Vibrational levels v = 0 to 6 of ¹²⁰Sn¹⁹F

The ²Π state of ¹²⁰Sn¹⁹F, not rotating and with electron spin ignored, is modelled in cm⁻¹ on the whole line by

H = −2.971 d²/dx² + V, V = 29590y² − 400y³ + 2100y⁴ + 1500y⁵ + 2200y⁶, y = 1 − e⁻ˣ < 1.

Here x = 1.7(r − 1.943) for a bond length r in Å, and the reduced mass 16.4 u gives the kinetic coefficient K = 2.971. V was fitted to CCSD(T)/def2-TZVPP energies from 1.75 to 2.31 Å (rms error 0.4 cm⁻¹ about its unrounded minimum) and made to keep a single well outside that range; the rounded numbers define H.

Enclose the eigenvalues E₀ < … < E₆. Could a single Morse curve have these 7 levels? All claims are about this model, not about experiment.

Bounds, including derived ones and any figure marked "at least", are rounded outwards (lower ones down, upper ones up). Unless stated otherwise, widths and differences come from the printed numbers.

A lower bound on E₆ from a trial function needs one on E₇ first. The Morse curve M = 30000(y − 0.0004)² − 19 lies under V, since V − M ≈ 19 + 24y − 410y² − 400y³ + 2100y⁴ + 1500y⁵ + 2200y⁶ is never negative for y ≤ 1 (Sturm's theorem). Its levels, 596.8541(v + ½) − 2.971(v + ½)² − 19, are lower bounds by the min–max principle: E₀ ≥ 278.6, E₁ ≥ 869.5, E₂ ≥ 1454.5, E₃ ≥ 2033.5, E₄ ≥ 2606.6, E₅ ≥ 3173.8, E₆ ≥ 3735.0 and E₇ ≥ 4290.2.

As trial functions take φ_v = exp(−(99.73 − v)x − 100.26e⁻ˣ) L_v^(199.46 − 2v)(200.52e⁻ˣ), with L a Laguerre polynomial. They are the eigenfunctions of a Morse curve close to 29865(y − 0.000299)², and their mean energies ε and variances σ² are rational. Kato's inequalities, ε − σ²/(β − ε) ≤ E_v ≤ ε + σ²/(ε − α) for E_(v−1) ≤ α < ε < β ≤ E_(v+1), pass each level's best bound so far to its neighbour. Going down, the first step is 3741.99307 − 29.142/(4290.2 − 3741.99307) for E₆. Going up from E₀ ≤ 295.9098, the first step is 883.50677 + 5.459/587.59697 for E₁.

v | ε | σ² | lower | upper
0 | 295.90979 | 2.974 | 295.9047 | 295.9098
1 | 883.50677 | 5.459 | 883.4973 | 883.5161
2 | 1465.74311 | 8.4968 | 1465.7283 | 1465.7578
3 | 2042.66556 | 10.852 | 2042.6465 | 2042.6844
4 | 2614.31927 | 12.827 | 2614.2966 | 2614.3418
5 | 3180.74777 | 17.043 | 3180.7174 | 3180.7779
6 | 3741.99307 | 29.142 | 3741.9399 | 3742.0450

Lehmann's method uses all functions at once: if (H − λ)(H − 4290.2) is negative on a j-dimensional space, at least j levels lie between λ and 4290.2, and as at most 7 lie below that, E_(7−j) > λ. Take exp(−(93.73 + k)x − 100.26e⁻ˣ) for k = 0, …, N − 1, which span φ₀ to φ₆ at N = 7. With Ritz values from above, the widths for some of the levels, in parts per million of the fundamental (587.6 cm⁻¹), are as follows. The first row is the table above, and the others are taken before rounding. Only the first row's time includes optimizing the exponents.

functions | E₀ | E₁ | E₃ | E₄ | E₅ | E₆ | time
one each | 8.7 | 32 | 64 | 77 | 100 | 180 | 800 ms
N = 7 | <0.001 | 0.013 | 2.5 | 7.0 | 19 | 83 | 8 ms
N = 11 | <0.001 | <0.001 | <0.001 | <0.001 | 0.0096 | 6.5 | 10 ms
N = 15 | <0.001 | <0.001 | <0.001 | <0.001 | <0.001 | <0.001 | 10 ms

For v = 4, ε is provably below E_v (by 5.0×10⁻⁵), so the mean alone would have been a false upper bound. The best of these enclosures for ¹²⁰Sn¹⁹F, rounded outwards, are:

v | E_v | E_v − 2E_(v−1) + E_(v−2)
0 | [295.90690, 295.90691] | –
1 | [883.50341, 883.50342] | –
2 | [1465.74083, 1465.74084] | [−5.35911, −5.35907]
3 | [2042.66498, 2042.66499] | [−5.31329, −5.31325]
4 | [2614.31932, 2614.31933] | [−5.26983, −5.26979]
5 | [3180.74496, 3180.74497] | [−5.22872, −5.22868]
6 | [3741.98074, 3741.98075] | [−5.18988, −5.18984]

A Morse spectrum has equal second differences, so these levels are not one. Extrapolating it from the lowest three gives 15E₂ − 24E₁ + 10E₀ for v = 6. That lies in [3741.09937, 3741.09986], and is too low by at least 0.88 cm⁻¹.

Gaps and ratios use the printed bounds unless stated. Intermediate decimals and uncertified values are each rounded from full precision.